An electron around a charged core in a ring with a magnetic field and a Robin wall: local-energy bounds

In effective atomic units, H = ½(−i∇ + A)² − 1/r acts in the 2D continuum region 3 < r < 6, with ψ = 0 at r = 3 and ∂ψ/∂r = −½ψ at r = 6. The vector potential A_φ = 0.125r describes a uniform field B = 0.25. States go as e^(imφ). Bound E, the lowest level with m = −1, from both sides. Levels are counted within that sector.

Bounds, including intermediate ones, are rounded outwards (lower ones down, upper ones up). Gaps and shortfalls come from the printed numbers.

Here ½(m/r + A_φ)² = 0.5/r² − 0.125 + 0.0078125r². Since −1/r − 0.125 + 0.0078125r² ≥ −0.389, and the lowest level without it is at least 0.2625, E ≥ −0.1265.

Put r = 3 + 3x and write the radial function as f(x). On 0 < x < 1,
  Hf = [−(64 + 128x + 64x²)f″ − (64 + 64x)f′ − (383 + 348x − 342x² − 324x³ − 81x⁴)f]/(1152 + 2304x + 1152x²).
The boundary conditions are f(0) = 0 and f′(1) = −(3/2)f(1). If f > 0 inside, E lies between the extremes of the local energy e = Hf/f (Barta). For e to stay finite, f needs f″(0) = −f′(0).

Degree 3 allows:
  f = x(6 − 3x − x²) = 6x − 3x² − x³,
  f′ = 6 − 6x − 3x²,
  f″ = −6 − 6x,
  (1152 + 2304x + 1152x²)·Hf = −1146x + 789x² + 4055x³ + 1266x⁴ − 828x⁵ − 567x⁶ − 81x⁷,
  e = (−1146 + 789x + 4055x² + 1266x³ − 828x⁴ − 567x⁵ − 81x⁶)/(6912 + 10368x − 1152x² − 5760x³ − 1152x⁴).
Expand both polynomials in x^j(1 − x)^(6 − j):
j | numerator | denominator | ratio
0 | −1146 | 6912 | −0.166
1 | −6087 | 51840 | −0.117
2 | −9190 | 154368 | −0.060
3 | 2456 | 231552 | 0.011
4 | 18000 | 182016 | 0.099
5 | 14864 | 69120 | 0.215
6 | 3488 | 9216 | 0.378
The denominators are positive, so f has no other zero and e is a weighted mean of the ratios. Rows 0 and 6, rounded outwards, prove −0.166 ≤ E ≤ 0.379.

Degree 5 does better:
  f = x(44 − 22x − 45x² + 45x³ − 12x⁴) = 44x − 22x² − 45x³ + 45x⁴ − 12x⁵,
  f′ = 44 − 44x − 135x² + 180x³ − 60x⁴,
  f″ = −44 − 270x + 540x² − 240x³,
  (1152 + 2304x + 1152x²)·Hf = 6060x + 7386x² + 579x³ − 6363x⁴ − 10818x⁵ + 3204x⁶ + 6831x⁷ − 243x⁸ − 972x⁹,
  e = (2020 + 2462x + 193x² − 2121x³ − 3606x⁴ + 1068x⁵ + 2277x⁶ − 81x⁷ − 324x⁸)/(16896 + 25344x − 17280x² − 25728x³ + 12672x⁴ + 8064x⁵ − 4608x⁶).
Expand both polynomials in x^j(1 − x)^(8 − j):
j | numerator | denominator | ratio
0 | 2020 | 16896 | 0.1196
1 | 18622 | 160512 | 0.1160
2 | 73987 | 633216 | 0.1168
3 | 163859 | 1348992 | 0.1215
4 | 216254 | 1694592 | 0.1276
5 | 168584 | 1289088 | 0.1308
6 | 73792 | 584448 | 0.1263
7 | 17200 | 145920 | 0.1179
8 | 1888 | 15360 | 0.1229
Rows 1 and 5 prove 0.1160 ≤ E ≤ 0.1308. Subdivision sharpens that to 0.1177 ≤ E ≤ 0.1262, with e least near x = 0.12.

The next level in the sector is Δ ≈ 1.09 higher. Polynomials fitted to flatten e about a numerical solution's energy, checked exactly, give:
degree | lower | upper | gap/Δ | seconds
5 | 0.1214 | 0.1259 | 0.0041 | 0.007
7 | 0.12351 | 0.12395 | 4.0e-4 | 0.01
9 | 0.1237328 | 0.1237404 | 7.0e-6 | 0.02
11 | 0.123736590 | 0.123736633 | 3.9e-8 | 0.02

At E ≈ 0.12374 the eigenfunction's series begins x − 0.5x² − 1.04x³ + 0.979x⁴ − 0.0759x⁵, and f/44 begins x − 0.5x² − 1.02x³ + 1.02x⁴ − 0.273x⁵. The printed f of degree 5 has ⟨r⟩ ≈ 4.884, against 4.883 for the eigenfunction (both uncertified). Its bounds are 0.0078 Δ apart, while its mean energy is only 1.5e-6 Δ above E (from unrounded values). The comparison bound falls short of the best upper bound by 0.23 Δ (potential's minimum).

Local-energy bounds on the lowest level at five values of m:
m | lower | upper
1 | 0.3737 | 0.3738
0 | 0.2264 | 0.2265
−1 | 0.1237 | 0.1238
−2 | 0.0650 | 0.0651
−3 | 0.0490 | 0.0491
So E lies above the lowest levels of m = −2 and −3, and below every level of m = 1 and 0.